Can H₈⁷⁺ as a piece of the triangular lattice hold together at any size?

Nuclei 1–8, each of charge 1, are fixed in the xy plane at (0,1), (2,1), (3,0), (3,2), (4,1), (4,3), (5,2) and (7,2), with x in units of 0.5a and y in units of 0.5a√3. An electron in ℝ³, at distances r₁, …, r₈ from them, has H = −½Δ − 1/r₁ − … − 1/r₈ in atomic units. Does its ground energy E(a), plus the nuclear repulsion, ever fall below hydrogen's −0.5? If the charges are multiplied by t, below which t* does some size fall under the scaled atom's −0.5t²?

Bounds are rounded outwards (lower ones down, upper ones up), with coefficients of −1/a² rounded up and sizes after "up to" rounded down. The gap comes from the printed bounds.

The point group C₂h makes the sites within {1,8}, {2,7}, {3,6} and {4,5} equivalent. The repulsion is u/a with u = 11/1 + 7/1.73 + 4/2 + 5/2.65 + 1/3.61, which with exact distances is between 19.2 and 19.3. So H₈⁷⁺ can be bound only where B = a(−0.5 − E) exceeds u.

Large a. For any vector field F, ‖∇ψ + Fψ‖² ≥ 0 shows that E is above the least value of W = potential + ½div F − ½F². Take F radial, of size Z(1 − r²/(0.5a)²), within 0.5a of each nucleus Z, and zero elsewhere. There the other charges Z′, at distances xa, attract by at most Φ/a + Gr/a², with Φ = Σ Z′/x and G = Σ Z′/(x(x − 0.5)). So W ≥ −Z²/2 − Φ/a − Gr/a² + (Z²r²/2 − 2Zr)/(0.5a)². Minimizing over r leaves −Z²/2 − Φ/a − (2 + 0.25G/Z)²/(0.5a²). Outside, W is harmonic, and it jumps up on leaving a sphere, so it is no lower. With exact distances and Φ and G rounded up, E is above the least of these:
site 1: Φ = 1/1 + 2/1.73 + 1/2 + 2/2.65 + 1/3.61 ≈ 3.69 and G = 1/(1×0.5) + 2/(1.73×1.23) + 1/(2×1.5) + 2/(2.65×2.15) + 1/(3.61×3.11) ≈ 3.72, giving −0.5 − 3.69/a − 17.2/a²;
site 2: Φ = 4/1 + 1/1.73 + 1/2 + 1/2.65 ≈ 5.46 and G = 4/(1×0.5) + 1/(1.73×1.23) + 1/(2×1.5) + 1/(2.65×2.15) ≈ 8.98, giving −0.5 − 5.46/a − 36.1/a²;
site 3: Φ = 2/1 + 2/1.73 + 1/2 + 2/2.65 ≈ 4.42 and G = 2/(1×0.5) + 2/(1.73×1.23) + 1/(2×1.5) + 2/(2.65×2.15) ≈ 5.63, giving −0.5 − 4.42/a − 23.3/a²;
site 4: Φ = 4/1 + 2/1.73 + 1/2 ≈ 5.66 and G = 4/(1×0.5) + 2/(1.73×1.23) + 1/(2×1.5) ≈ 9.28, giving −0.5 − 5.66/a − 37.4/a².

Small a. E rises with a (Lieb–Simon) from the united atom's −32, so B ≤ u up to a = 19.2/31.5 ≥ 0.6. Birman–Schwinger floors carry that on. They keep 2 shells of Sturmians a site, and overstate the attraction by giving all later shells the next one's strength, 1/3:
E(0.6) ≥ −9.43 covers a ≤ 19.2/8.93, so up to 2.1.
E(2.1) ≥ −5.62 covers a ≤ 19.2/5.12, so up to 3.7.
From 3.7 on, the large-a formula gives B ≤ 15.8 ≤ 19.2. So no size of this H₈⁷⁺ is bound. With 1 shell the steps only get to 1.9. It takes 2 steps with 2 shells (20 ms) and 2 steps with 3 shells (40 ms).

Charges times t, at size a/t, have t² times the energy and t³ times the repulsion, so t* = sup B/u. (Below it the cluster beats one atom and bare nuclei, though it may still break up in other ways.) The floors below use 10 shells, or where starred Neumann bracketing with a sphere around each nucleus. Between rows E rises, and a²E lies above its chord, being a minimum of functions linear in a. That gives a ceiling on B throughout the stretch from the row before. The last column, from Gaussians, is uncertified.
a | E ≥ | B ≤ | B ≤, throughout | B ≈
0.5 | −10.11 | 4.81 | 5.06 | 4.80
1 | −6.159 | 5.66 | 5.66 | 5.65
1.5 | −4.496 | 6.00 | 6.00 | 5.99
2 | −3.569 | 6.14 | 6.14 | 6.13
2.5 | −2.976 | 6.19 | 6.20 | 6.17
3 | −2.565 | 6.20 | 6.21 | 6.16
4 | −2.041 | 6.17 | 6.22 | 6.06
5 | −1.737 | 6.19 | 6.21 | 5.93
6 | −1.563 | 6.38 | 6.38 | 5.82
8 | −1.412 | 7.30 | 7.30 | 5.70
10 | −1.358 | 8.58 | 8.58 | 5.67
12 | −1.200* | 8.40 | 8.58 | 5.66
15 | −1.024* | 7.86 | 8.40 | 5.66
Beyond 15, the large-a formula gives B ≤ 8.16. At a = 2.5 a Sturmian trial function has E ≤ −2.95, so B reaches 6.12. The ceiling 8.58 comes from 10 ≤ a ≤ 12, where B is really about 5.66, so most of the slack there is in the floors. So 6.12/19.3 ≤ t* ≤ 8.58/19.2, or t* is in [0.317, 0.447], a gap of 41% of the lower end.